The best shape of cluster for the Hubbard model on the square lattice at n = 1

Spin-½ electrons move on an infinite two-dimensional lattice. The bond vectors, in the lattice basis, are (1,0), (0,1). Each site has four bonds.

  H = −Σ_bonds t T_ij + Σ_sites (U/2) q_i²,

with T_ij = Σ_σ (c†_iσ c_jσ + h.c.) and q_i = n_i − 1. Here t = 1 and U = 8. There is n = 1 electron per site, and e is the ground-state energy per site.

Which of these clusters of seven sites gives the highest lower bound on e? Sites are named by position, so 10 is the site at (1,0).
  (a) 01 02 03 10 11 13 21
  (b) 02 10 11 12 13 22 32
  (c) 01 02 10 11 21 22 31
  (d) 00 01 02 03 10 11 13
  (e) 02 03 10 11 12 13 21
  (f) 00 01 02 10 11 21 22
  (g) 00 01 02 10 11 12 20
  (h) 01 02 10 11 12 20 21
  (i) 00 01 02 10 11 12 21

Bounds are rounded outwards (lower ones down, upper ones up). Gaps come from the printed numbers.

Averaging a ground state over the lattice's symmetries keeps its energy and gives equivalent terms equal means. So if a cluster operator h has the same total coefficient, for each type of term, as one cell of H, then e = ⟨h⟩, which is at least the lowest level λ of h over all sectors of particle number and Sᶻ. Particle–hole symmetry makes a chemical potential unnecessary. A cluster's means refer to the lowest state of h, or to a mixture if there are several. A cell has two bonds, so with the sites numbered as listed, equal weights are:
cluster | bonds | shape | weight of a bond | of a site
(a) | 12 15 23 36 45 57 | tree | 1/3 | 1/7
(b) | 14 23 34 45 46 67 | tree | 1/3 | 1/7
(c) | 12 14 34 45 56 57 | tree | 1/3 | 1/7
(d) | 12 15 23 26 34 47 56 | 4-ring, three dangling sites | 2/7 | 1/7
(e) | 12 15 26 34 45 47 56 | 4-ring, three dangling sites | 2/7 | 1/7
(f) | 12 14 23 25 45 56 67 | 4-ring, three dangling sites | 2/7 | 1/7
(g) | 12 14 23 25 36 45 47 56 | two 4-rings, one dangling site | 1/4 | 1/7
(h) | 12 14 25 34 36 45 47 67 | two 4-rings | 1/4 | 1/7
(i) | 12 14 23 25 36 45 56 57 | two 4-rings, one dangling site | 1/4 | 1/7

Upper bounds come from trial states. Uncorrelated sites, filled at random so as to minimize just the on-site terms, have energy 0. A Hartree–Fock state in a doubled cell (local spins up to 0.45, hardly any net spin) gives e ≤ −0.4658. Separate strips holding 7/8 of the bonds, in matrix-product states of bond dimension 120, give e ≤ −0.4663. A gap is the distance from a lower bound to −0.4663, relative to the energy 0.4663 gained over the uncorrelated sites.

N lists the particle numbers in one optimal mixture, with uncertified probabilities.
cluster | equal weights | optimized weights | gap | N | seconds
(a) | −1.2844 | −1.0149 | 118% | 6 (0.07), 7 (0.89), 8 (0.04) | 4
(b) | −1.2686 | −0.8031 | 72% | 6 (0.10), 7 (0.80), 8 (0.10) | 2
(c) | −1.2761 | −0.9480 | 103% | 6 (0.045), 7 (0.910), 8 (0.045) | 2
(d) | −1.0794 | −0.9112 | 95% | 6 (0.035), 7 (0.930), 8 (0.035) | 2
(e) | −1.0390 | −0.8764 | 88% | 7 | 2
(f) | −1.0836 | −0.8581 | 84% | 6 (0.07), 7 (0.86), 8 (0.07) | 2
(g) | −0.9305 | −0.8028 | 72% | 6 (0.027), 7 (0.946), 8 (0.027) | 2
(h) | −0.9104 | −0.7539 | 62% | 6 (0.013), 7 (0.973), 8 (0.014) | 1
(i) | −0.9294 | −0.7519 | 61% | 7 | 1

Cluster (i) is best after optimization, while with equal weights (h) is best. Reweighting helps (b) most, by 0.4655.

The weights of (a) round to
  h = −0.13 T_12 − 0.7 T_15 − 0.04 T_23 − 1.13(T_45 + T_57)/2 + 0.64 q_1² + 0.15 q_2² − 0.01 q_3² + 0.22(q_4² + q_7²)/2 + 3 q_5².
With 0, 1, 2, … electrons the lowest levels are about 4.00, 0.62, −0.50, −0.77, −0.95, −1.018, −1.018, −1.018, −1.018, −1.018, −0.95, −0.77, −0.50, 0.62, 4.00. The proved minimum gives e ≥ −1.0176. A separate certificate, not shown, has less rounded coefficients, and its own minimum over all particle numbers gives −1.0149.

The weights of (h) round to
  h = −0.28(T_12 + T_25 + T_36 + T_67)/4 − 1.72(T_14 + T_34 + T_45 + T_47)/4 + 1.15(q_1² + q_3² + q_5² + q_7²)/4 − 0.02(q_2² + q_6²)/2 + 2.87 q_4².
The levels are about 4.00, 0.87, 0.03, −0.24, −0.51, −0.709, −0.754, −0.754, −0.754, −0.709, −0.51, −0.24, 0.03, 0.87, 4.00. The proved minimum gives e ≥ −0.7544. A separate certificate with less rounded coefficients gives −0.7539.

For (i), h is the sum over rows of the coefficient times the average of the operators.
operators | equal share | mean at equal shares (uncertified) | optimized coefficient, rounded
T_ij, total −2:
  T_12, T_23 | 1/4 | 0.82 | −0.28
  T_14, T_36 | 1/4 | 0.94 | −0.16
  T_25 | 1/8 | 0.42 | −0.52
  T_45, T_56 | 1/4 | 0.66 | −0.75
  T_57 | 1/8 | 1.02 | −0.29
q_i², total 4:
  q_1², q_3² | 2/7 | 0.16 | 0.23
  q_2² | 1/7 | 0.17 | 0.78
  q_4², q_6² | 2/7 | 0.15 | 0.5
  q_5² | 1/7 | 0.22 | 2.45
  q_7² | 1/7 | 0.11 | 0.04
The levels are about 4.00, 1.27, 0.18, −0.16, −0.41, −0.57, −0.703, −0.752, −0.703, −0.57, −0.41, −0.16, 0.18, 1.27, 4.00. The proved minimum gives e ≥ −0.7519. Equal weights let ⟨T_57⟩ exceed ⟨T_25⟩ by 0.60, and the optimum brings both to about 0.70.

The gap 0.2856 of (i) splits among the terms of H by the difference of their uncertified means:
term | coefficient per site | mean in the bound | in the best trial state | part of the gap
T_ij | −2 | 0.7000 | 0.4216 | 0.557
q_i² | 4 | 0.1620 | 0.0942 | −0.271

Two shapes can share H, each adding its own λ. Pairing (i) with (a), (b), (c), (d), (e), (f), (g) or (h) gains nothing at this precision.

Result: −0.7519 ≤ e ≤ −0.4663, a gap of 61%. The lower bound comes from cluster (i), as worked above.

With U tripled, the optimized bounds become (a) −0.3438, (b) −0.2519, (c) −0.3148, (d) −0.3289, (e) −0.3104, (f) −0.3080, (g) −0.2942, (h) −0.2450 and (i) −0.2424, so the lead is unchanged.